Bottom of the lowest band, from local energies, in a monoclinic lattice with space group Pm

A particle in the infinite continuum has H = −∇² + V, where

V = −C₁ + 1.5 C₂ + 0.6 C₃ − 1.5 C₄
C₁ = cos x
C₂ = sin x
C₃ = cos z
C₄ = cos x cos y

The coordinates are the phases bᵢ·r of the cell's reciprocal basis, so ∇² = ∂x² + 0.5∂x∂z + 1.25∂y² + 1.5∂z², with energies in units of ħ²b₁²/2m. Reciprocal vectors G = (h, j, l) have integer entries, and |G|² = h² + 0.5hl + 1.25j² + 1.5l². Bound the least energy E₀, which is measured from V's mean.

Bounds are rounded outwards (lower ones down, upper ones up). Percentages come from the printed numbers.

Term by term V ≥ −(1×1 + 1.5×1 + 0.6×1 + 1.5×1) = −4.6, and subdividing the cell proves V ≥ v = −3.52. To improve on E₀ ≥ −3.52, write H = (∇ + ∇S)†·(∇ + ∇S) + ε, with S real and periodic. Here ε = V + ∇²S − |∇S|² is the local energy of exp(−S). The first term is nonnegative and annihilates exp(−S), so min ε ≤ E₀ ≤ max ε (Barta).

Build S from C₁, C₂, C₃ and C₄. Each symmetrized wave C below has −∇²C = tC, so its coefficient in ∇Cᵢ·∇Cⱼ is that in CᵢCⱼ times (tᵢ + tⱼ − t)/2.

wave | t | size at most
C₁ | 1 | 1
C₂ | 1 | 1
C₃ | 1.5 | 1
C₄ | 2.25 | 1
C₅ = cos y | 1.25 | 1
C₆ = cos(x − z) | 2 | 1
C₇ = sin(x − z) | 2 | 1
C₈ = cos(x + z) | 3 | 1
C₉ = sin(x + z) | 3 | 1
C₁₀ = cos(x − z) cos y | 3.25 | 1
C₁₁ = cos 2x | 4 | 1
C₁₂ = sin 2x | 4 | 1
C₁₃ = cos(x + z) cos y | 4.25 | 1
C₁₄ = cos 2y | 5 | 1
C₁₅ = cos 2x cos y | 5.25 | 1
C₁₆ = sin 2x cos y | 5.25 | 1
C₁₇ = cos 2z | 6 | 1
C₁₈ = cos 2x cos 2y | 9 | 1

C₁² = 1/2 + (1/2) C₁₁, so |∇C₁|² = 1/2 − (1/2) C₁₁
C₁C₂ = (1/2) C₁₂, so ∇C₁·∇C₂ = −(1/2) C₁₂
C₁C₃ = (1/2) C₆ + (1/2) C₈, so ∇C₁·∇C₃ = (1/8) C₆ − (1/8) C₈
C₁C₄ = (1/2) C₅ + (1/2) C₁₅, so ∇C₁·∇C₄ = (1/2) C₅ − (1/2) C₁₅
C₂² = 1/2 − (1/2) C₁₁, so |∇C₂|² = 1/2 + (1/2) C₁₁
C₂C₃ = (1/2) C₇ + (1/2) C₉, so ∇C₂·∇C₃ = (1/8) C₇ − (1/8) C₉
C₂C₄ = (1/2) C₁₆, so ∇C₂·∇C₄ = −(1/2) C₁₆
C₃² = 1/2 + (1/2) C₁₇, so |∇C₃|² = 3/4 − (3/4) C₁₇
C₃C₄ = (1/2) C₁₀ + (1/2) C₁₃, so ∇C₃·∇C₄ = (1/8) C₁₀ − (1/8) C₁₃
C₄² = 1/4 + (1/4) C₁₁ + (1/4) C₁₄ + (1/4) C₁₈, so |∇C₄|² = 9/16 + (1/16) C₁₁ − (1/16) C₁₄ − (9/16) C₁₈

For S = s₁C₁ + s₂C₂ + s₃C₃ + s₄C₄, ε has mean −0.5 s₁² − 0.5 s₂² − 0.75 s₃² − 0.5625 s₄², and its terms include C₁ times −1 − s₁, C₂ times 1.5 − s₂, C₃ times 0.6 − 1.5 s₃ and C₄ times −1.5 − 2.25 s₄.

The coefficients −1, 1.5, 0.4 and −2/3 would make ∇²S cancel V. Tuned for a term-by-term estimate, S = 0.084 C₂ + 0.36 C₃ − 0.66 C₄ gives
ε = −0.345753 − C₁ + 1.416 C₂ + 0.06 C₃ − 0.015 C₄ − 0.00756 C₇ + 0.00756 C₉ + 0.0594 C₁₀ − 0.030753 C₁₁ − 0.0594 C₁₃ + 0.027225 C₁₄ − 0.05544 C₁₆ + 0.0972 C₁₇ + 0.245025 C₁₈.
The waves add up to at most 3.081 in size, so E₀ ≥ −3.43.

Tuned for the true minimum, S = −0.28 C₁ + 0.59 C₂ + 0.27 C₃ − 0.48 C₄ gives
ε = −0.397525 − 0.72 C₁ + 0.91 C₂ + 0.195 C₃ − 0.42 C₄ − 0.1344 C₅ + 0.0189 C₆ − 0.039825 C₇ − 0.0189 C₈ + 0.039825 C₉ + 0.0324 C₁₀ − 0.14925 C₁₁ − 0.1652 C₁₂ − 0.0324 C₁₃ + 0.0144 C₁₄ + 0.1344 C₁₅ − 0.2832 C₁₆ + 0.054675 C₁₇ + 0.1296 C₁₈.
At (3π/2, 0, π/2), ε ≈ −1.70, and subdivision proves −1.77 ≤ ε ≤ 1.7 everywhere.

Since min ε is concave in S, it can be maximized numerically, and then proved by subdivision. The listed waves join S in order of their terms' sizes in the last ε above. The shortfall is measured from the upper end of −1.2812 ≤ E₀ ≤ −1.2811, which Ritz's method and a Schur complement give in 563 fully symmetric functions (the ground state is positive, so it has that symmetry).

waves in S | rounded coefficients of C₁, C₂, C₃, C₄ | E₀ ≥ | relative shortfall | time
C₁, C₂, C₃ and C₄ | −0.28, 0.59, 0.28, −0.48 | −1.768 | 38% | 58 ms
+ C₁₂, C₁₆ | −0.45, 0.78, 0.28, −0.50 | −1.694 | 32% | 67 ms
+ C₅, C₁₁, C₁₅ | −0.66, 0.77, 0.29, −0.40 | −1.515 | 18% | 0.1 s
+ C₇, C₉, C₁₀, C₁₇, C₁₈ | −0.62, 0.75, 0.34, −0.42 | −1.441 | 12% | 0.2 s
+ C₆, C₈, C₁₃, C₁₄ | −0.56, 0.77, 0.35, −0.46 | −1.384 | 8.0% | 0.6 s
+ 18 more from the previous row's ε | −0.69, 0.85, 0.35, −0.49 | −1.323 | 3.3% | 0.8 s

Add one wave to C₁, C₂, C₃ and C₄ and optimize again, for six of the 14 others. C₅ with a rounded coefficient of −0.23 gives E₀ ≥ −1.619 (removing 31% of the shortfall), C₁₂ with −0.063 gives −1.695 (15%), C₁₅ with 0.029 gives −1.755 (2.7%), C₁₆ with −0.043 gives −1.739 (6.0%) and C₁₈ with 0.013 gives −1.708 (12%). C₁₁ removes little or nothing.

Second-order perturbation theory gives −1²×(1/2)/1 − 1.5²×(1/2)/1 − 0.6²×(1/2)/1.5 − 1.5²×(1/4)/2.25 ≈ −1.995, which is provably too low, by about 56% of |E₀|.